A strict-correlation bound on the ground state of four electrons hopping on 9 sites of a face-centred cubic lattice

A finite lattice model has four spin-polarized electrons, at most one per site. With coordinates in units of 1/√2, the sites are A (2,0,0), B (3,1,0), C (0,1,1), D (2,1,1), E (1,2,1), F (1,1,2), G (3,1,2), H (2,2,2), J (1,0,3). The Coulomb pair energy 36/r is rounded to w = 36, 25, 21, 18, 16, 14 at squared distances r² = 1, 2, 3, 4, 5, 7. A neutralizing background, −(4/9)Σ_j w_ij, gives the rounded site energies v = A −84, B −83, C −85, D −116, E −100, F −108, G −89, H −100, J −75. With n_i counting the particles on site i, the Hamiltonian is Ĥ = T + Σ v_i n_i + W, where W is the total repulsion and T hops with amplitude −t = −5 along the bonds AB, AD, BD, CE, CF, DE, DF, DG, DH, EF, EH, FH, FJ, GH. E₀ is its lowest eigenvalue.

Bounds are rounded outwards (lower ones down, upper ones up). Gaps come from the printed numbers.

The pair energies are
   B  C  D  E  F  G  H  J
A 36 21 36 21 21 21 18 16
B    16 36 21 18 25 21 14
C       25 36 36 16 21 21
D          36 36 36 36 21
E             36 21 36 18
F                25 36 36
G                   36 21
H                      21

Upper bounds. Without hopping, the best configuration (list of occupied sites) is AEFG, with repulsion 21 + 21 + 21 + 36 + 21 + 25 = 145 and site energy −381, so E₀ ≤ −236. A trial vector from diagonalizing 126 states gives E₀ ≤ −257.49, with ⟨n⟩ = A 0.42, B 0.43, C 0.33, D 0.30, E 0.60, F 0.47, G 0.53, H 0.34, J 0.58. Gaps are relative to the 21.49 that hopping gains.

Lower bounds. For any potential u, Ĥ = (T + Σ (v_i + u_i) n_i) + (W − Σ u_i n_i). The first part describes free fermions, and is at least the sum of its lowest filled levels, which are rounded down here. The second is classical, and is at least its minimum over the 126 configurations.
1. Take u = 0. The filled levels sum to −125.49 − 109.24 − 99.75 − 97.02 = −431.50. The classical minimum is 113, at BCGJ. So E₀ ≥ −318.50 (gap 284%).
2. Take u = −v, which leaves bare hopping. The filled levels sum to −18.97 − 8.22 − 4.18 − 1.54 = −32.91. The classical minimum is 145 − 381 = −236, at AEFG. So E₀ ≥ −268.91 (gap 53%).
3. Take the mean field of the trial occupations, Σ_{j≠i} w_ij ⟨n_j⟩, rounded and shifted: u = (10, 9, 18, 49, 19, 35, 12, 32, 0). The filled levels sum to −92.20 − 81.82 − 78.76 − 77.30 = −330.08. The classical minimum is 145 − 99 = 46, at CDHJ. So E₀ ≥ −284.08 (gap 124%).
4. Maximize over u, which is Kohn–Sham theory with the strictly correlated functional, and round: u = (7, 8, 4, 39, 17, 31, 8, 20, 0). The filled levels sum to −98.28 − 86.60 − 82.96 − 78.57 = −346.41. The classical minimum is 148 − 66 = 82, at ADHJ (tied with AEFG, BCDJ, BCHJ, BDEJ, BDHJ, BEFG and CDHJ). So E₀ ≥ −264.41 (gap 32%).

Before u is rounded, mixtures of the free ground states and of the classical minima share one density, A 0.45, B 0.33, C 0.41, D 0.35, E 0.57, F 0.50, G 0.50, H 0.39, J 0.50 (uncertified). The determinant of the filled levels is itself a trial state, with energy at most −255.2. The gap of 6.92 has two sources: the trial vector lies 1.46 above step 4's sum of levels and 5.46 above its classical minimum. Eight of the vector's likeliest configurations are
configuration | repulsion W | Σu | W − Σu above its minimum | probability
AEFG | 21 + 21 + 21 + 36 + 21 + 25 = 145 | 63 | 0 | 0.098
BEFG | 21 + 18 + 25 + 36 + 21 + 25 = 146 | 64 | 0 | 0.079
AEGJ | 21 + 21 + 16 + 21 + 18 + 21 = 118 | 32 | 4 | 0.068
BEGJ | 21 + 25 + 14 + 21 + 18 + 21 = 120 | 33 | 5 | 0.054
AEHJ | 21 + 18 + 16 + 36 + 18 + 21 = 130 | 44 | 4 | 0.045
BCHJ | 16 + 21 + 14 + 21 + 21 + 21 = 114 | 32 | 0 | 0.044
BEHJ | 21 + 21 + 14 + 36 + 18 + 21 = 131 | 45 | 4 | 0.041
ACHJ | 21 + 18 + 16 + 21 + 21 + 21 = 118 | 31 | 5 | 0.032

Changing the hopping, with u optimized anew and each gap relative to that hopping's gain:
t | E₀ ≥, with u = 0 | E₀ ≥, best u | E₀ ≤ | gap
1 | −311.4 | −239.92 | −237.30 | 202%
2 | −312.3 | −245.69 | −240.72 | 105%
5 | −318.5 | −264.41 | −257.49 | 32%
8 | −329.1 | −283.64 | −276.47 | 18%
20 | −393.2 | −361.77 | −354.57 | 6.1%
80 | −780.2 | −755.79 | −748.70 | 1.4%